Barta bounds for the odd (2,1) level of charges 4 and 1 in a plane at R = 2

An electron in ℝ² has H = −½Δ − 4/r_A − 1/r_B in atomic units, with A and B fixed 2 apart. With ξ = (r_A+r_B)/2 and η = (r_B−r_A)/2, the odd (2,1) state is y f(ξ)g(η), y being the coordinate across the axis, where f has 2 nodes and g has one node. We enclose its energy E without any integral.

Bounds are rounded outwards (lower ones down, upper ones up). Gaps come from the printed bounds.

For E = −(1/2)p², 2r_Ar_B(H−E) acts on fg as the sum of
X = −(ξ²−1)∂² − 3ξ∂ + p²(ξ²−1) − 10ξ and Y = −(1−η²)∂² + 3η∂ + p²(1−η²) − 6η.
X's third eigenvalue α and Y's second β grow with p and cancel at this level, so α + β ≥ 0 at some p proves E ≥ −(1/2)p². Barta's inequality, applied between the nodes, keeps them within the ranges of Xf/f and Yg/g for trial functions with the right numbers of nodes. These ratios have poles unless Xf and Yg vanish at the nodes.

From below, take p = 1.1, t = (ξ−1)/(ξ+1) in [0,1), and f = (ξ+1)^(3.05) e^(−1.1ξ)h(t). Then Xf/f has the term (2.2×4.55 − 10)ξ ≥ 0.01, and the rest is −11.285 − 10.8275t − [t(1−t)²h″ + (1.5 − 0.3t − 5.6t²)h′]/h. Put h = (t−0.297)(t−0.598)exp(∫v dt) with v ≈ 0.1914 + 0.0248t, which makes Xf vanish at 0.297 and 0.598. That makes the rest
−4.0133 − 0.5125t + 0.5810t² − 0.0034t³ − 0.0083t⁴ − 0.0006t⁵,
whose turning and end values are −4.0133 at t = 0, −4.1269 at 0.45 and −3.9570 at 1. Adding the ξ term's 0.01, α ≥ −4.117.
Put g = (η−0.55)exp(∫v dη) with v = ℓ + (η−0.55)(−0.03), where ℓ ≈ 1.1828 has the least degree that makes Yg vanish at 0.55. Then Yg/g = 1.21 − 6η − 1.21η² − (1−η²)(1.4083 − 0.0720η + 0.0009η²) + 3η(1.1993 − 0.03η) − (−4.3611 − 2.3656η + 0.06η²), the last bracket coming from differentiating the factor (η−0.55). That is
4.1628 + 0.0354η + 0.0474η² − 0.0720η³ + 0.0009η⁴,
whose turning and end values are 4.2476 at η = −1, 4.1580 at −0.24, 4.1864 at 0.69 and 4.1746 at 1. So β ≥ 4.157, α + β ≥ 0.04, and E ≥ −(1/2)(1.1)² ≥ −0.6050. Here and below, coefficients are shown rounded, but each step and value uses the exact ones.

From above, take p = 1.094, and f = (ξ+1)^(3.07) e^(−1.094ξ)h(t). Then Xf/f has the term (2.188×4.57 − 10)ξ ≤ −0.00084, and the rest is −11.3222 − 10.9599t − [t(1−t)²h″ + (1.5 − 0.236t − 5.64t²)h′]/h. Put h = (t−0.3014)(t−0.601)exp(∫v dt) with v ≈ 0.2343 − 0.0395t, which makes Xf vanish at 0.3014 and 0.601. That makes the rest
−4.2010 − 0.0780t + 0.1795t² − 0.1188t³ + 0.0216t⁴ − 0.0016t⁵,
whose turning and end values are −4.2010 at t = 0, −4.2113 at 0.30 and −4.1983 at 1. Adding the ξ term's −0.00084, α ≤ −4.199.
Put g = (η−0.549)exp(∫v dη) with v = ℓ + (η−0.549)(−0.045), where ℓ ≈ 1.1788 has the least degree that makes Yg vanish at 0.549. Then Yg/g = 1.1968 − 6η − 1.1968η² − (1−η²)(1.4034 − 0.1083η + 0.0020η²) + 3η(1.2035 − 0.045η) − (−4.3843 − 2.3576η + 0.09η²)
= 4.1778 + 0.0764η − 0.0205η² − 0.1083η³ + 0.0020η⁴,
whose turning and end values are 4.1913 at η = −1, 4.1478 at −0.55, 4.1983 at 0.43 and 4.1274 at 1. So β ≤ 4.199, α + β ≤ 0, and E ≤ −(1/2)(1.094)² ≤ −0.5984.

At p = 1.1, α's floor −4.117 becomes −4.89 with the node 0.297 at 0.287, −6.59 with the node 0.297 at 0.307, −11.03 with the node 0.598 at 0.588 and −5.53 with the node 0.598 at 0.608. At p = 1.1, β's floor 4.157 becomes 2.95 with the node 0.55 at 0.5, 3.47 with the node 0.55 at 0.6 and 4.10 without the coefficient −0.03. Without (ξ+1)^(3.05), Xf/f would fall like −6.7ξ and give no bound.

Tuning p, the nodes and the polynomials in the two exponents, of the listed degrees in t and η, gives these bounds on E. It starts from a fit to the finite-difference results below. The slack is how far the floors lie under α and β at the true p.
degrees | lower | upper | gap/(−E) | slack under α, β | time
2, 1 | −0.6031 | −0.5933 | 1.6% | 0.003, 0.07 | 0.1 s
2, 2 | −0.6008 | −0.5988 | 0.33% | 0.003, 0.01 | 0.1 s
3, 3 | −0.60031 | −0.60003 | 0.047% | 5×10⁻⁵, 0.002 | 0.1 s
3, 4 | −0.600225 | −0.600175 | 0.0083% | 5×10⁻⁵, 0.0004 | 0.1 s
4, 5 | −0.6002073 | −0.6002004 | 0.0011% | 5×10⁻⁶, 5×10⁻⁵ | 0.1 s
5, 7 | −0.60020514 | −0.60020499 | 2.5×10⁻⁵% | <10⁻⁶, 1×10⁻⁶ | 0.2 s

Finite differences, uncertified, give E ≈ −0.600205 and α = −β ≈ −4.166, with f vanishing at t ≈ 0.300 and 0.600 and g vanishing at η ≈ 0.549.